Quantum bond vibrations in a C₁₇H₁₃⁺ skeleton with one five-membered ring and two six-membered rings

In a Su–Schrieffer–Heeger model without Coulomb terms, 16 π electrons in all, each of spin ½, move on 17 carbon atoms, bonded along 1–2–3–4–5–6–7–8–9–10–11–12–13–14–15–16–17–12, 3–11, 5–9. The one-electron matrix h has −t on each of the 19 bonds, and each t is the coordinate of its own untruncated oscillator, with the potential (t − 1)²/κ and the quantum ω. In units of an unstrained bond's hopping, κ = 0.6 and ω = 0.1. Enclose the ground energy E, counted from the free oscillators' zero-point energy.

Bounds are rounded outwards (lower ones down, upper ones up), and both terms of a bond's energy are rounded so as to lower it. The tables' gaps come from the printed numbers.

At t = 1, det(x + h) = (x − 1)³(x + 1)(x¹³ + 2x¹² − 15x¹¹ − 32x¹⁰ + 78x⁹ + 186x⁸ − 156x⁷ − 476x⁶ + 56x⁵ + 506x⁴ + 111x³ − 160x² − 35x + 16). The occupied Hückel levels are −2.441, −2.111, −1.783, −1.378, −1.000, −1.000, −1.000, −0.527, which before rounding give −22.477. A Lewis structure that doubles 2–3, 4–5, 6–7, 8–9, 10–11, 12–17, 13–14, 15–16, at t = 1.6, gives E ≤ −8·2.6 = −20.8.

At any geometry the electrons' energy is at least −tr|X| − μ, with X = h − μ, and tr|X| ≤ tr(A + XA⁻¹X)/2 for every matrix A > 0. That is quadratic in the t's, so H lies above a set of softened harmonic oscillators. For μ = 0 and a diagonal A, each atom adds −A/2. A bond gains −ct², with c the mean of 1/A on its two atoms, and its ground energy is −c/(1 − κc) + (ω/2)(√(1 − κc) − 1).
A = 2.1, as in McClelland's bound, gives E ≥ −17·1.05 − 19(0.6667 + 0.0078) = −30.6655. Better, take A = 1.5 on the one atom with one bond, 2 on the eleven atoms with two bonds and 2.4 on the five atoms with three bonds:
one bond of type 1–2: c = 7/12, 1 − κc = 13/20, energy −0.8975 − 0.0097
six bonds of type 2–2: c = 1/2, 1 − κc = 7/10, energy −0.7143 − 0.0082
nine bonds of type 2–3: c = 11/24, 1 − κc = 29/40, energy −0.6322 − 0.0075
three bonds of type 3–3: c = 5/12, 1 − κc = 3/4, energy −0.5556 − 0.0067
So E ≥ −(1·1.5 + 11·2 + 5·2.4)/2 − 1·0.9072 − 6·0.7225 − 9·0.6397 − 3·0.5623 = −30.4364.

From above, relaxing the bonds to t = 1 + κp, with p the bond order, moves the levels to −3.25, −2.86, −2.41, −1.86, −1.46, −1.41, −1.38, −0.80, at an elastic cost of 4.196. From the unrounded levels, that determinant gives E ≤ −26.643, and mixing in states with one phonon and one electron–hole pair gives E ≤ −26.707 (40 ms). The unrounded levels' HOMO–LUMO gap goes from 0.263 to 0.495. The tables give upper minus lower bound relative to the upper bound's gain over Hückel, here 4.230. The choice A = |X|, with μ at the Fermi level, makes the inequality exact at one geometry. At the relaxed one its diagonal is 1.43, 1.89, 2.06, 1.74, 2.08, 1.59, 1.83, 1.59, 2.08, 1.74, 2.04, 2.13, 1.81, 1.87, 1.84, 1.87, 1.81. The first two rows are worked above, and the last bound is a separate certificate with a full matrix A.
A | E ≥ | gap
a number | −30.6655 | 94%
by number of bonds | −30.4364 | 88%
|X| with every t ≈ 1.35 | no bound: the oscillators are unstable | undefined
|X| at the relaxed geometry | no bound: the oscillators are unstable | undefined
optimized (50 ms) | −26.979 | 6.4%

The optimized A leaves frequencies of 0.30 to 0.85 times ω. Against the determinant it loses 0.336, 10% of that in the potential's minimum and 90% in zero-point energy, while the phonon admixture gains 0.064. Uncertified:
bonds | Hückel p | relaxed t | mean t in the lower bound
1–2 | 0.87 | 1.55 | 1.53
2–3 | 0.45 | 1.23 | 1.24
3–4 | 0.51 | 1.30 | 1.32
3–11 | 0.60 | 1.39 | 1.34
4–5 | 0.66 | 1.42 | 1.40
5–6 | 0.42 | 1.23 | 1.25
5–9 | 0.51 | 1.30 | 1.28
6–7 | 0.67 | 1.40 | 1.39
7–8 | 0.65 | 1.40 | 1.39
8–9 | 0.44 | 1.23 | 1.26
9–10 | 0.65 | 1.41 | 1.39
10–11 | 0.53 | 1.31 | 1.33
11–12 | 0.41 | 1.22 | 1.23
12–13, 12–17 | 0.60 | 1.37 | 1.36
13–14, 16–17 | 0.68 | 1.41 | 1.41
14–15, 15–16 | 0.66 | 1.39 | 1.39

one change | range of relaxed t | E ≥, relaxed A | E ≥, optimized A | E ≤ | gap
ω = 0.03 | as above | unstable | −26.756 | −26.663 | 2.2%
ω = 0.3 | as above | unstable | −27.526 | −26.812 | 16%
ω = 0.5 | as above | unstable | −28.008 | −26.896 | 25%
ω = 1 | as above | unstable | −29.079 | −27.061 | 44%
κ = 0.1 | 1.04 to 1.09 | −23.240 | −23.238 | −23.181 | 8.1%
κ = 0.2 | 1.08 to 1.18 | −23.999 | −23.991 | −23.886 | 7.5%
κ = 0.3 | 1.12 to 1.27 | −24.756 | −24.740 | −24.590 | 7.1%
κ = 1.2 | 1.39 to 2.13 | unstable | −31.484 | −30.964 | 6.1%
κ = 1.5 | 1.34 to 2.43 | unstable | −33.764 | −33.106 | 6.2%